NH⁷⁺ at a bond length of 0.4, 4pσ state: a lower bound for an excited state, by cutting at its nodes

An electron moves around two fixed nuclei on the z axis: A, of charge 7, at z = −0.2, and B, of charge 1, at z = 0.2. Its distances are a from A and b from B. In atomic units, without the constant Coulomb energy between A and B,
  H = −∇²/2 + V, with V = −7/a − 1/b.
Use the prolate spheroidal coordinates λ = 5(a + b)/2 and μ = 5(a − b)/2, and let p = λ² − μ², so that λ ≥ 1, −1 ≤ μ ≤ 1 and V = 30μ/p − 40λ/p. The eigenfunctions with angular momentum 0 about the axis can be taken to be a function of λ times a function of μ. E is the energy of the one with two nodes in λ and one node in μ, named here by its united-atom limit. Numerically, E ≈ −2.04817 (computed). The task is to prove E ≥ −2.06 without a basis set.

On functions of λ and μ, 0.08p(H + 2.06) acts as the sum of
  L = −(λ² − 1)∂²/∂λ² − 2λ∂/∂λ + 0.1648λ² − 3.2λ and
  M = −(1 − μ²)∂²/∂μ² + 2μ∂/∂μ + 2.4μ − 0.1648μ².
Let F be L's eigenvalue with two nodes, and G be M's with one node. If −2.06 is replaced by a higher energy, F + G falls, because p > 0, and it vanishes at E. So the claim is that F + G ≥ 0. Numerically F ≈ −2.2565 and G ≈ 2.2924, so the two lower bounds can afford to lose 0.0359 between them.

To bound an eigenvalue with n nodes, cut the range at any n points. Vanishing there is n conditions, so by the min–max principle the eigenvalue is at least the lowest of the pieces' own lowest eigenvalues, for functions that vanish at the cuts. Nothing is lost if the cuts are at the true nodes. By Barta's inequality, a piece's lowest eigenvalue is at least the infimum of w = Lφ/φ, or Mφ/φ, for any smooth φ that is positive inside it. Take φ to be exp(−S) times a factor that vanishes at the cuts, with separate coefficients in S on each piece. Each round works on one variable, and first tries moving its cuts, if any are free to move. If there are none, or that wins back too little of the loss, it adds a term instead. The terms to try are drawn at random from a short list, with some constants sized from the computed mean of λ on its outermost piece. They are judged by the total over the pieces, since moving the cuts can share out a gain. Optimized values are only computed. The losses come from the printed numbers, as does the final percentage, which is rounded up.

A hydrogen-like 4p orbital with this energy has its radial nodes at r ≈ 0.681 and 1.78. At that distance from the axis in the midplane, λ = √(1 + 25r²), so first cut at λ = 3.5 and 9.
On 1 ≤ λ ≤ 3.5, with φ = (3.5 − λ) exp(−αλ),
  w = −α²(λ² − 1) + (2α − 3.2)λ + 0.1648λ² − 2α(λ² − 1)/(3.5 − λ) + 2λ/(3.5 − λ).
The best choice is α ≈ 0.059, for which inf w ≈ −3.09.
On 3.5 ≤ λ ≤ 9, with φ = (9 − λ)(λ − 3.5) exp(−αλ),
  w = −α²(λ² − 1) + (2α − 3.2)λ + 0.1648λ² − (2 + 25λ − 6λ²)/((9 − λ)(λ − 3.5)) + 2α(12.5 − 2λ)(λ² − 1)/((9 − λ)(λ − 3.5)).
The best choice is α ≈ 0.243, for which inf w ≈ −2.75.
On λ ≥ 9, with φ = (λ − 9) exp(−αλ),
  w = −α²(λ² − 1) + (2α − 3.2)λ + 0.1648λ² + 2α(λ² − 1)/(λ − 9) − 2λ/(λ − 9).
The best choice is α ≈ 0.252, for which inf w ≈ −3.83.

First cut μ at the node of the united atom's spherical harmonic, μ = 0.
On −1 ≤ μ ≤ 0, with φ = −μ exp(−αμ),
  w = 2α(1 − μ²)/μ + 2 − α²(1 − μ²) + (2.4 − 2α)μ − 0.1648μ².
The best choice is α ≈ 0.000, for which inf w ≈ −0.56.
On 0 ≤ μ ≤ 1, with φ = μ exp(−αμ),
  w = 2α(1 − μ²)/μ + 2 − α²(1 − μ²) + (2.4 − 2α)μ − 0.1648μ².
The best choice is α ≈ 0.270, for which inf w ≈ 3.58.

Round 1. The bounds lose 1.6 on F and 2.9 on G, so work on G. The lowest piece is −1 ≤ μ ≤ 0. A piece's level rises as it shrinks, so adjust the cut numerically, towards equal bounds. Rounded, the new cut is at μ = −0.46, and inf w on the pieces is 2.268 and 2.257.

Round 2. The bounds lose 1.6 on F and 0.035 on G, so work on F. The lowest piece is λ ≥ 9. A piece's level rises as it shrinks, so adjust the cuts numerically, towards equal bounds. Rounded, the new cuts are at λ = 3.55 and 9.26, and inf w on the pieces is −3.16, −3.17 and −3.16.

Round 3. The bounds lose 0.91 on F and 0.035 on G, so work on F. An attempt to move the cuts gains little. The piece whose bound is furthest below its own computed level is λ ≥ 9.26, where the best S is about 0.25λ, for which w is 90.42, 3.84, −3.09, 5.46 and 63.27 at λ = 9.5, 11.1, 14.2, 21.9 and 37.2. Try another term in S:
  term | inf w on each piece
  1/(1 + λ) | −2.68, −2.43, −0.42
  1/λ | −2.82, −2.54, −0.58
  ln(20 + λ) | −2.78, −2.58, −2.20
  λ² | −2.80, −2.65, −3.16
  1/(20 + λ) | −2.77, −2.55, −1.34
On the unbounded piece, λ² or λ³ would send w to −∞, so neither is ever used there, and the last entry in such a row is just the old bound.
Keep 1/(1 + λ), which has the highest total, so that S = αλ + β/(1 + λ).

Round 4. The bounds lose 0.42 on F and 0.035 on G, so work on F. The lowest piece is 1 ≤ λ ≤ 3.55. A piece's level rises as it shrinks, so adjust the cuts numerically, towards equal bounds. Rounded, the new cuts are at λ = 3.257 and 8.654, and inf w on the pieces is −2.346, −2.348 and −2.346.

Round 5. The bounds lose 0.092 on F and 0.035 on G, so work on F. An attempt to move the cuts gains little. The piece whose bound is furthest below its own computed level is λ ≥ 8.654, where the best S is about 0.33815λ + 20.6/(1 + λ), for which w is −2.097, −2.063, −2.298, −1.052 and 16.590 at λ = 8.9, 10.5, 13.6, 21.3 and 36.6. Try another term in S:
  term | inf w on each piece
  1/λ | −2.314, −2.214, −2.180
  ln(λ) | −2.324, −2.200, −2.147
  ln(20 + λ) | −2.298, −2.217, −2.155
  λ³ | −2.308, −2.246, −2.346
  ln(1 + λ) | −2.302, −2.197, −2.147
Keep ln(1 + λ), which has the highest total, so that S = αλ + β/(1 + λ) + γ ln(1 + λ).

Round 6. The bounds lose 0.046 on F and 0.035 on G, so work on F. The lowest piece is 1 ≤ λ ≤ 3.257. A piece's level rises as it shrinks, so adjust the cuts numerically, towards equal bounds. Rounded, the new cuts are at λ = 3.224 and 8.614, and inf w on the pieces is −2.2631, −2.2612 and −2.2625.

Round 7. The bounds lose 0.0066 on F and 0.035 on G, so work on G. An attempt to move the cut gains little. The piece whose bound is furthest below its own computed level is −0.46 ≤ μ ≤ 1, where the best S is about 0.626μ, for which w is 3.380, 2.383, 2.262, 2.267 and 2.324 at μ = −0.4, −0.1, 0.3, 0.6 and 0.9. Try another term in S:
  term | inf w on each piece
  ln(2 + μ) | 2.2738, 2.2792
  μ³ | 2.2741, 2.2826
  ln(2 − μ) | 2.2746, 2.2874
  ln(1 + μ²) | 2.2703, 2.2777
  1/(2 + μ) | 2.2733, 2.2743
Keep ln(2 − μ), which has the highest total, so that S = αμ + β ln(2 − μ).

The bounds are now about −2.2631 and 2.2746, whose sum is safely positive. So it is enough to prove F ≥ −2.27 and G ≥ 2.27. On each piece, try subsets of the terms, and keep the fewest that leave room for rounding. Round their coefficients one at a time, optimizing the rest again. With these rounded coefficients, each piece's inequality is one for a polynomial on an interval, and is proved by Bernstein subdivision:
  1 ≤ λ ≤ 3.224: φ = (3.224 − λ) exp(−S) with S = 0.69λ − 1.5 ln(1 + λ) gives w ≥ −2.27
  3.224 ≤ λ ≤ 8.614: φ = (8.614 − λ)(λ − 3.224) exp(−S) with S = 0.405λ + 0.48/(1 + λ) − 0.93 ln(1 + λ) gives w ≥ −2.27
  λ ≥ 8.614: φ = (λ − 8.614) exp(−S) with S = 0.3926λ + 11.4/(1 + λ) − 1.4 ln(1 + λ) gives w ≥ −2.27
  −1 ≤ μ ≤ −0.46: φ = (−0.46 − μ) exp(−S) with S = 0.5μ − 0.2 ln(2 − μ) gives w ≥ 2.27
  −0.46 ≤ μ ≤ 1: φ = (0.46 + μ) exp(−S) with S = 0.56μ − 0.1 ln(2 − μ) gives w ≥ 2.27
Hence F + G ≥ 0, and E ≥ −2.06, which is within 0.58% of the computed E.